A moment bootstrap for the Hubbard model of poly(p-phenylene vinylene)

An infinite chain of C8H6 units is modelled by one π orbital on each of the sites A, B, C, D, E, F, G, L (carbon). Each cell's bonds, with the far end's cell offset in brackets, are of four types:
  α: G–L, with t = 2.6
  β: A–B, A–F, C–D, D–E, with t = 2.4
  γ: B–C, E–F, with t = 2.4
  δ: D–G, L–A(1), with t = 2.2
Coordination numbers are 3 for A and D, and 2 for B, C, E, F, G and L.

  H = −Σ_bonds t T_ij + Σ_sites (U/2) q_i²,

with T_ij = Σ_σ (c†_iσ c_jσ + h.c.) and q_i = n_i − 1. Here U = 4. Energies are in eV. There is n = 1 electron per site, and e is the ground-state energy per site. Which families of operators raise the lower bound on e most?

Bounds on e are rounded outwards (lower ones down, upper ones up). Gaps and percentages come from the rounded bounds.

For any operators O_a, the matrix ⟨O_a† O_b⟩ is positive semidefinite. The expectation values (moments) of a ground state averaged over the symmetries of H, particle–hole included, obey this. So the least energy of all symmetric moments that do, and that have the given density, is a lower bound, which a sum of squares certifies. Sites are named by position, so B1 is site B of cell 1. The equations of motion
  [c↑(A1), H] = −2.2 c↑(L0) + 4(n↓(A1) − ½) c↑(A1) − 2.4 [c↑(B1) + c↑(F1)],
  [c↑(B0), H] = −2.4 [c↑(A0) + c↑(C0)] + 4(n↓(B0) − ½) c↑(B0),
  [c↑(G0), H] = −2.2 c↑(D0) + 4(n↓(G0) − ½) c↑(G0) − 2.6 c↑(L0)
suggest which O to try.

Positive density matrices on single bonds, kept throughout, give e ≥ −4.44266. At that optimum the amplitudes g = ⟨c†_i↑ c_j↑⟩ around site A have Σg² = 3 × 0.4915² ≈ 0.725, above Pauli's limit ⟨n↑⟩(1 − ⟨n↑⟩) = 0.500 × 0.500 ≈ 0.250. Operators are taken from windows: those of radius 0 to 4, counted in bonds, around the site B0 hold 1, 3, 6, 9 and 11 sites. Taking as O every c_i and c†_i in the largest window gives −3.00320. That optimum has Σg² = 2 × 0.291² + 0.262² ≈ 0.238. The site is empty, spin up, spin down or doubly occupied with probabilities 0.048, 0.452, 0.452 and 0.048, for which Cauchy–Schwarz allows 0.452(√0.048 + √0.048)² ≈ 0.087, so no state has these moments. Adding b_iσ = (2n_i,−σ − 1)c_iσ gives −2.46460. With windows of radius 0, 1, 2, 3 and 4 this bound is −4.44266, −3.54950, −2.72334, −2.49717 and −2.46460.

Upper bounds come from trial states. Uncorrelated sites, filled at random so as to minimize just the on-site terms, have energy 0. A Hartree–Fock state with no appreciable local spins and about equal densities on equivalent sites gives e ≤ −2.26712. Matrix-product states of bond dimension 16, 40 and 100 give e ≤ −2.33434, −2.37646 and −2.38014. A gap is the distance from a lower bound to −2.38014, relative to the energy 2.38014 gained over the uncorrelated sites.

Each round now tries every remaining family and keeps the best. One-site operators fill the window of radius 4, and the others that of radius 3, which has 9 bonds. Here a pair i, j is a bond; a triple i, j, k is any three connected sites; l is two bonds from i; ñ_i = n_i − 1; S is the spin. Adjoints and all spin components are included. The 3-site ρ is the density matrix of the sites A0 B0 F0, A0 B0 C0, D0 G0 L0 and C0 D0 G0. A ground state also has ⟨[H, O]⟩ = 0, which is tried for number-conserving O of low degree whose equation needs no new moments. Trials above a size limit were skipped. Each entry is the rise of the rounded lower bound, in percent of the distance 0.08446 from −2.46460 to the upper bound, and 0 stands for anything under 0.05.
family | new moments at first | round 1 | round 2 | round 3 | round 4 | round 5 | round 6
{n_i, n_i², S_i, c†_i c_j} | 145 | 0 | 0 | 0.3 | 0.4 | not tried | not tried
{c_i c_i, c_i c_j} | 50 | 0 | 0 | 0 | 0 | 0.2 | 0.1
ñ_i c_j | 87 | 15.2 | 2.5 | 2.3 | 0.7 | not tried | not tried
S_i c_j | 108 | 39.2 | kept | kept | kept | kept | kept
c†_i c_j c_j | 84 | 7.0 | 1.8 | 2.0 | 0.8 | not tried | not tried
ñ_i ñ_j | 19 | 0 | 0 | 0 | 0 | 0 | 0
{c†_i b_j, b†_i b_j} | 231 | 0 | 0 | 0 | 0 | not tried | not tried
S_i b_j | 108 | 17.2 | 10.1 | 12.3 | kept | kept | kept
c†_i c_j c_k | 452 | 10.7 | 10.8 | 9.9 | 4.9 | kept | kept
ñ_i c_l | 106 | 7.0 | 5.0 | 1.2 | 1.4 | not tried | not tried
S_i c_l | 146 | 17.0 | 13.3 | kept | kept | kept | kept
3-site ρ | 140 | 6.5 | 1.4 | 1.3 | 1.3 | not tried | not tried
⟨[H, O]⟩ = 0 | 0 | 0.4 | 0.8 | 0.7 | 0.6 | 1.4 | kept
Once c†_i c_j c_k is in, the gain from ⟨[H, O]⟩ = 0 grows from 0.6% to 1.4%. Most of what ñ_i c_j offered in round 1 is also supplied by S_i c_j.

In the ladder each row adds to those above it. The last columns are some uncertified means at one optimum. Sums and limits use their unrounded values.
added | moments | largest matrix | seconds for this solve alone | lower bound | gap | q_i² on B, C, E and F | T_ij on β | T_ij on γ | T_ij on δ | S_i·S_j on δ | Σg² | its Cauchy–Schwarz limit
bonds only | 27 | 4 | <0.1 | −4.44266 | 87% | 0.408 | 1.966 | 1.966 | 1.966 | −0.444 | 0.725 | 0.242
c_i | 37 | 11 | <0.1 | −3.00320 | 26% | 0.132 | 1.163 | 1.354 | 1.047 | −0.588 | 0.238 | 0.087
b_i | 66 | 22 | <0.1 | −2.46460 | 3.5% | 0.322 | 1.118 | 1.337 | 0.898 | −0.298 | 0.207 | 0.231
S_i c_j | 174 | 40 | 0.2 | −2.43151 | 2.2% | 0.357 | 1.126 | 1.359 | 0.889 | −0.131 | 0.208 | 0.236
S_i c_l | 374 | 62 | 0.5 | −2.42027 | 1.7% | 0.366 | 1.129 | 1.360 | 0.877 | −0.120 | 0.207 | 0.238
S_i b_j | 619 | 80 | 1 | −2.40987 | 1.2% | 0.374 | 1.136 | 1.359 | 0.874 | −0.118 | 0.209 | 0.240
c†_i c_j c_k | 1567 | 146 | 10 | −2.40569 | 1.1% | 0.377 | 1.138 | 1.358 | 0.869 | −0.112 | 0.209 | 0.240
⟨[H, O]⟩ = 0 | 1567 | 146 | 11 | −2.40453 | 1.0% | 0.372 | 1.135 | 1.362 | 0.859 | −0.111 | 0.207 | 0.240
{c_i c_i, c_i c_j} | 1589 | 146 | 11 | −2.40443 | 1.0% | 0.374 | 1.136 | 1.363 | 0.859 | −0.111 | 0.207 | 0.240
A spin with three neighbours has Σ_j S_i·S_j ≥ −1.25. In the row 'b_i', site A holds a spin with probability 0.638, which allows −0.798, yet the sum is −0.925. The later rows respect this to 0.01 at that site.

From the bound −2.40443 after round 6, leaving out c_i costs 0.13163; b_i costs 0.04893; S_i c_l costs 0.00855; S_i c_j costs 0.00829; S_i b_j costs 0.00498; c†_i c_j c_k costs 0.00492; ⟨[H, O]⟩ = 0 costs 0.00105; {c_i c_i, c_i c_j} costs 0.00010.

The gap 0.02429 of the best bound splits among the terms of H by the difference of their uncertified means:
term | coefficient per site | mean in the bound | in the best trial state | part of the gap
q_i² on A and D | 0.5 | 0.4002 | 0.4063 | 0.0031
q_i² on B, C, E and F | 1 | 0.3736 | 0.3857 | 0.0121
q_i² on G and L | 0.5 | 0.3657 | 0.3671 | 0.0007
T_ij on α bonds | −0.325 | 1.5631 | 1.6291 | −0.0215
T_ij on β bonds | −1.2 | 1.1356 | 1.1811 | −0.0546
T_ij on γ bonds | −0.6 | 1.3631 | 1.3281 | 0.0210
T_ij on δ bonds | −0.55 | 0.8590 | 0.7435 | 0.0635

Result: −2.40443 ≤ e ≤ −2.38014 eV, a gap of 1.0%. The best mean-field energy found, −2.26712, is too high by 0.11302 to 0.13731.